When does the finite-range well r − 1 − ln r first bind in two dimensions, |m| = 1? Pointwise and averaged bounds

Take H = −∇² − g v(r) (ħ = 1, mass ½) in the continuum in two dimensions, with v(r) = r − 1 − ln r for r < 1 and v = 0 beyond. Bound states with |m| = 1 appear at g = g₁, g₂, …. Write the radial function at zero energy as r f, and bound g₁ by iterating from f₀ = 1. Compare the start 1 − 2r/3, and the case of |m| = 2.

Bounds are rounded outwards (lower ones down, upper ones up), and Temple's parameter ρ is rounded down. Errors and gaps come from the printed numbers.

Let h = Gf be the bounded solution of −h″ − 3h′/r = v f on r ≤ 1 with h′(1) = −2h(1), which joins on to the radial function 1/r outside. G has a positive kernel and eigenvalues 1/gⱼ, so g₁ lies between the extremes of f/Gf for any positive f (Collatz–Wielandt). Put fₙ₊₁ = Gfₙ.

v f₀ = −1 − ln(r) + r
f₁ = 1/24 + r²/32 + r² ln(r)/8 − r³/15
f₀/f₁ has its minimum 1/(1/24) = 24 at r = 0, and has its maximum 1/(1/160) = 160 at r = 1.
v f₁ = −1/24 − ln(r)/24 + r/24 − r²/32 − 5r² ln(r)/32 − r² ln²(r)/8 + 47r³/480 + 23r³ ln(r)/120 − r⁴/15
f₂ = 1339/1152000 + r²/768 + r² ln(r)/192 − r³/360 − r⁴/27648 + 5r⁴ ln(r)/2304 + r⁴ ln²(r)/192 − 541r⁵/588000 − 23r⁵ ln(r)/4200 + r⁶/720
f₁/f₂ has its minimum (1/24)/(1339/1152000) = 48000/1339 ≈ 35.848 at r = 0, and has its maximum (1/160)/(101/846720) = 5292/101 ≈ 52.396 at r = 1. Then f₃ and f₄ are found in the same way, but not written out.

G is symmetric, so aᵢ₊ⱼ = ∫₀¹ r³ v fᵢ fⱼ dr depends only on i + j, and each aₖ/aₖ₊₁ is a Rayleigh quotient above g₁.
a₀ = −1/4 + 1/16 + 1/5 = 1/80 = 0.0125
a₁ = −1/96 + 1/384 + 1/120 − 1/192 + 5/1152 − 1/864 + 47/3360 − 23/5880 − 1/120 = 101/423360 ≈ 0.0002385676, a₀/a₁ = 5292/101 ≈ 52.39604
a₂ ≈ 5.22321300×10⁻⁶, a₁/a₂ ≈ 45.67450
a₃ ≈ 1.18012705×10⁻⁷, a₂/a₃ ≈ 44.25975
a₄ ≈ 2.68912221×10⁻⁹, a₃/a₄ ≈ 43.88521

Temple's inequality needs a number ρ ≤ g₂. Here Tr G = ∫₀¹ r v dr/2 = 1/24 ≈ 0.041667, so g₁ ≤ a₁/a₂ ≤ 45.68 gives g₂ ≥ 1/(1/24 − 1/45.68) ≥ 50.5. Likewise Tr G² = 113/192000 ≈ 0.00058854 gives g₂ ≥ 95.6. With ρ = 95.6, g₁ ≥ (ρaₖ₊₁ − aₖ)/(ρaₖ₊₂ − aₖ₊₁) if the numerator is positive, and k = 0 gives about 0.0103071/0.000260772. The row for fₙ gives the extremes of fₙ₋₁/fₙ, and then Temple's lower and Rayleigh's upper bound from the unrounded moments up to a₂ₙ, each pair with its relative gap.

iterate | least ratio | greatest | gap/g₁ | Temple | Rayleigh | gap/g₁
f₁ | 24.0 | 160 | 311% | 39.5 | 45.7 | 14%
f₂ | 35.8 | 52.4 | 38% | 43.56 | 43.89 | 0.75%
f₃ | 40.8 | 45.7 | 11% | 43.719 | 43.747 | 0.064%
f₄ | 42.77 | 44.26 | 3.4% | 43.7311 | 43.7336 | 0.0057%

A validated node count gives 43.73231 < g₁ < 43.73232, and g₂ ≈ 143.8. Measured from the middle of that interval, the last step divided the least ratio's error by 3.0 and Rayleigh's by 11. Knowing g₂ ≥ 143 would raise Temple's bound at f₂ to 43.719, and cut its error from 0.39% to 0.030%.

Starting instead from f₀ = 1 − 2r/3:
v f₀ = −1 − ln(r) + 5r/3 + 2r ln(r)/3 − 2r²/3
f₁ = 7/216 + r²/32 + r² ln(r)/8 − 59r³/675 − 2r³ ln(r)/45 + r⁴/36
f₀/f₁ has an interior minimum just above 30.5 at r ≈ 0.033, and has its maximum (1/3)/(29/7200) = 2400/29 ≈ 82.759 at r = 1.
v f₁ = −7/216 − 7 ln(r)/216 + 7r/216 − r²/32 − 5r² ln(r)/32 − r² ln²(r)/8 + 2563r³/21600 + 1387r³ ln(r)/5400 + 2r³ ln²(r)/45 − 311r⁴/2700 − 13r⁴ ln(r)/180 + r⁵/36
f₂ = 34129/40320000 + 7r²/6912 + 7r² ln(r)/1728 − 7r³/3240 − r⁴/27648 + 5r⁴ ln(r)/2304 + r⁴ ln²(r)/192 − 203759r⁵/185220000 − 8557r⁵ ln(r)/1323000 − 2r⁵ ln²(r)/1575 + 2033r⁶/1036800 + 13r⁶ ln(r)/8640 − r⁷/2268
f₁/f₂ has its minimum (7/216)/(34129/40320000) = 3920000/102387 ≈ 38.286 at r = 0, and has its maximum (29/7200)/(29287/355622400) = 1432368/29287 ≈ 48.908 at r = 1.
a₀ = −1/4 + 1/16 + 7/15 − 4/75 − 8/27 + 1/81 + 4/63 = 1219/226800 ≈ 0.005374780
a₁ = 275017/2400451200 ≈ 0.0001145689, a₀/a₁ = 243432/5189 ≈ 46.91309
a₂ ≈ 2.572283×10⁻⁶, a₁/a₂ ≈ 44.53976
So a₁/a₂ gives g₁ ≤ 44.54, an error of 1.8% instead of 4.5%, and f₁/f₂ lies between 38.2 and 49.0, a gap of 25% instead of 38%.

For |m| = 2, the radial function is r²f, −h″ − 5h′/r = v f with h′(1) = −4h(1), and aᵢ₊ⱼ = ∫₀¹ r⁵ v fᵢ fⱼ dr. From f₀ = 1:
v f₀ = −1 − ln(r) + r
f₁ = 1/48 + r²/36 + r² ln(r)/12 − r³/21
f₀/f₁ has its minimum 1/(1/48) = 48 at r = 0, and has its maximum 1/(1/1008) = 1008 at r = 1.
v f₁ = −1/48 − ln(r)/48 + r/48 − r²/36 − r² ln(r)/9 − r² ln²(r)/12 + 19r³/252 + 11r³ ln(r)/84 − r⁴/21
f₂ = 209/806400 + r²/1728 + r² ln(r)/576 − r³/1008 + 5r⁴/36864 + 7r⁴ ln(r)/4608 + r⁴ ln²(r)/384 − 131r⁵/170100 − 11r⁵ ln(r)/3780 + r⁶/1260
f₁/f₂ has its minimum (1/48)/(209/806400) = 16800/209 ≈ 80.383 at r = 0, and has its maximum (1/1008)/(173/34836480) = 34560/173 ≈ 199.77 at r = 1.
a₀ = −1/6 + 1/36 + 1/7 = 1/252 ≈ 0.003968254
a₁ = −1/288 + 1/1728 + 1/336 − 1/288 + 1/576 − 1/3072 + 19/2268 − 11/6804 − 1/210 = 173/8709120 ≈ 0.00001986423, a₀/a₁ = 34560/173 ≈ 199.7688
a₂ ≈ 1.337785×10⁻⁷, a₁/a₂ ≈ 148.4860
a₃ ≈ 9.918290×10⁻¹⁰, a₂/a₃ ≈ 134.8806
a₄ ≈ 7.631292×10⁻¹², a₃/a₄ ≈ 129.9687
Tr G³ = 3949/7080837120 ≈ 5.5770×10⁻⁷ and g₁ ≤ a₁/a₂ ≤ 148.5 allow ρ = 158. Temple's quotient at f₂ is about (2.29305×10⁻⁸)/(2.13915×10⁻¹⁰), so the moments give 107 ≤ g₁ ≤ 130.0, while f₁/f₂ lies between 80 and 200. These gaps are 18% and 95% of the node count's g₁ ≈ 126.4.